Sums of squares for the gap of a 4-state chain with a matrix-product ground state

On an infinite chain with the states |0⟩, |1⟩, |2⟩, |3⟩, Ω has amplitudes ⋯A(s₁)A(s₂)⋯, where
A(0) = [[1,2], [1,2]]
A(1) = [[0,0], [0,3]]
A(2) = [[2,−1], [0,0]]
A(3) = [[1,−1], [3,2]]
In H = Σhᵢ, each h projects 2 adjacent sites on the kernel of their density matrix in Ω. Bound the bulk gap Δ.

All bounds are rounded outwards (lower ones down, upper ones up). The percentage width comes from the printed bounds, as does the percentage after “at least”, which is rounded down.

The entries of A(s₁)A(s₂) give the 2-site states that occur in Ω:
(1,1): 3|00⟩ + 2|02⟩ + 7|03⟩ + |20⟩ + 4|22⟩ − |23⟩ + 2|32⟩ − 2|33⟩
(1,2): 6|00⟩ + 6|01⟩ − |02⟩ + 3|03⟩ + 2|20⟩ − 3|21⟩ − 2|22⟩ − 4|23⟩ − 3|31⟩ − |32⟩ − 3|33⟩
(2,1): 3|00⟩ + 2|02⟩ + 7|03⟩ + 3|10⟩ + 9|13⟩ + 5|30⟩ + 6|32⟩ + 9|33⟩
(2,2): 6|00⟩ + 6|01⟩ − |02⟩ + 3|03⟩ + 6|10⟩ + 9|11⟩ + 6|13⟩ + 10|30⟩ + 6|31⟩ − 3|32⟩ + |33⟩
They span 4 of 16 dimensions. Products of length 1 span all 2×2 matrices and 2 sites have exactly 4 zero-energy states. So on any longer stretch those differ only by their end indices, and Ω is the infinite chain's only one. The range of h, split into the parts P that it does not mix, is the orthogonal complement, spanned by these vectors:
P₁: |12⟩
P₂: |00⟩ − |01⟩ + |10⟩ − |11⟩ − |21⟩ + |23⟩ − |32⟩; |00⟩ − |01⟩ − |10⟩ + |21⟩ − |22⟩ − |23⟩ + |31⟩; |00⟩ − |01⟩ + |11⟩ − |13⟩ − |21⟩ − |22⟩ + |23⟩ + |32⟩; |00⟩ − |01⟩ + |02⟩ − |03⟩ − |10⟩ + 2|20⟩ + |30⟩; |00⟩ + |02⟩ − |03⟩ − |10⟩ − |20⟩ − |21⟩ + |22⟩ + |23⟩ + |30⟩ − |31⟩; |00⟩ + |02⟩ − |03⟩ − |11⟩ − |13⟩ − |20⟩ − |23⟩ + |30⟩ + |31⟩ + |32⟩; |00⟩ − |03⟩ + |10⟩ + |11⟩ − |13⟩ − |21⟩ + |22⟩ − |30⟩ + |32⟩ + |33⟩; |00⟩ − 2|10⟩ − |11⟩ + |13⟩ + |23⟩ + |31⟩ − |32⟩; |02⟩ + |03⟩ − |10⟩ − |13⟩ − |20⟩ − |21⟩ − |22⟩ + |31⟩ − |32⟩ + |33⟩; |00⟩ + |02⟩ + |13⟩ − |20⟩ − |22⟩ + 2|23⟩ − |30⟩ − |33⟩; |00⟩ + |01⟩ − |11⟩ − |13⟩ + 2|21⟩ − |22⟩ + |23⟩ + |31⟩ + |32⟩

The transfer map E(X) = ΣA(s)XA(s)ᵀ is [[6,−1,−1,6], [4,4,−1,2], [4,−1,4,2], [10,8,8,17]] on X₁₁,X₁₂,X₂₁,X₂₂. From (x − 5)(x − 23)(x² − 3x + 18) = 0 its top eigenvalue is λ = 23, with left eigenvector L = [[44,21], [21,58]] and right R = [[2,1], [1,6]]. The next in modulus is 5, so the correlation length is 0.655.

One site has density matrix [[4320,3081,−325,2417], [3081,3132,−252,2295], [−325,−252,440,329], [2417,2295,329,3102]]/10994. A single mode Σₓe^(ikx)(Oₓ − ⟨O⟩)Ω is orthogonal to Ω, so Δ is at most its energy f/S, where f and S are the Fourier sums over all x of ⟨O₀†HOₓ⟩ and of the connected Cₓ = ⟨O₀†Oₓ⟩. Cₓ and S come from unrounded values. The 9 best distinct bounds from the |s⟩⟨t|, with k the best multiple of π/2 or π/3 for each O:
O | ⟨O⟩ | C₀, C₁, C₂ | f | k | S | Δ ≤
|0⟩⟨0| | 0.393 | 0.239, −0.000643, 0.00753 | 0.319 − 0.00299 cos k | 0 | 0.254 | 1.25
|0⟩⟨1| | 0.280 | 0.206, −0.00543, 0.00252 | 0.268 − 0.0385 cos k | 0 | 0.199 | 1.16
|0⟩⟨3| | 0.220 | 0.234, 0.0563, 0.00473 | 0.317 + 0.0844 cos k | 0 | 0.360 | 1.12
|1⟩⟨0| | 0.280 | 0.314, −0.00543, 0.00252 | 0.461 − 0.0779 cos k | 0 | 0.307 | 1.25
|2⟩⟨2| | 0.0400 | 0.0384, 0.00536, −0.000240 | 0.0530 + 0.00430 cos k | 0 | 0.0482 | 1.19
|3⟩⟨0| | 0.220 | 0.345, 0.0563, 0.00473 | 0.3083 + 0.01053 cos k | 0 | 0.4706 | 0.678
|3⟩⟨1| | 0.209 | 0.241, 0.00714, −0.00141 | 0.2345 − 0.03703 cos k | 0 | 0.2545 | 0.776
|3⟩⟨2| | 0.0299 | 0.0391, 0.00461, 0.0000326 | 0.05276 − 0.0004361 cos k | 0 | 0.04803 | 1.09
|3⟩⟨3| | 0.282 | 0.203, −0.0379, 0.00428 | 0.252 − 0.0654 cos k | π | 0.283 | 1.13
Optimizing a plane wave of one tensor B that replaces the A's on 1, 2, 3, 4 sites (12, 48, 192, 768 parameters, 3 s) gives Δ ≤ 0.3883, 0.3876, 0.3875, 0.3875 at k = 0.

Lower bounds. Let εₘ be the least nonzero level of m consecutive terms with open ends. Terms more than 1 apart commute, so their products are ≥ 0, and ‖h‖ ≤ 1. Squaring the block and adding its translates, as Knabe did, then gives Δ ≥ (mεₘ − 1)/(m − 1). Gosset and Mozgunov's weights j(m + 1 − j) on the terms give (25/18)(ε₃ − 3/10) at m = 3. More flexibly, a semidefinite program makes Σᵢⱼhᵢhⱼ/(m − |i − j|) − γΣhᵢ/m + Y⊗1 − 1⊗Y ≥ 0 on the block, where Y acts on the excited states of m − 1 terms, within each class of strings that they connect. Over all translates Y cancels and only distant products are missing, so H² ≥ γH and Δ ≥ γ.
m | largest matrix | εₘ ≥ | Knabe | Gosset–Mozgunov | unknowns in Y | γ | seconds
2 | 64 | 0.5285 | 0.057 | 0.057 | 67 | 0.361 | 0.06
3 | 256 | 0.4469 | 0.170 | 0.204 | 1830 | 0.3852 | 4

What mattered at m = 3. Each version of that inequality is limited by a worst block state (uncertified), whose products at distance 0, 1, … add up to about the best γ, in units of its energy. With Y = 0 it has 25, 50, 25% of its energy on successive terms, whereas Y forces equal shares.
version | % of its energy in the leading parts of h | products by distance | γ
Y = 0 | P₂: 99, P₁: 1 | 1.000, −0.830, 0.001 | 0.170
no products beyond distance 1 | P₂: 99, P₁: 1 | 1.000, −0.624 | 0.375
full | P₂: 99, P₁: 1 | 1.000, −0.617, 0.002 | 0.3852
The best trial state puts 1, 99% of its energy in P₁, P₂.

So 0.3852 ≤ Δ ≤ 0.3875, a width of 0.59% of the upper bound. The level ε₃ exceeds Δ by at least 15%. A ring of 7 sites has gap 0.387 (uncertified).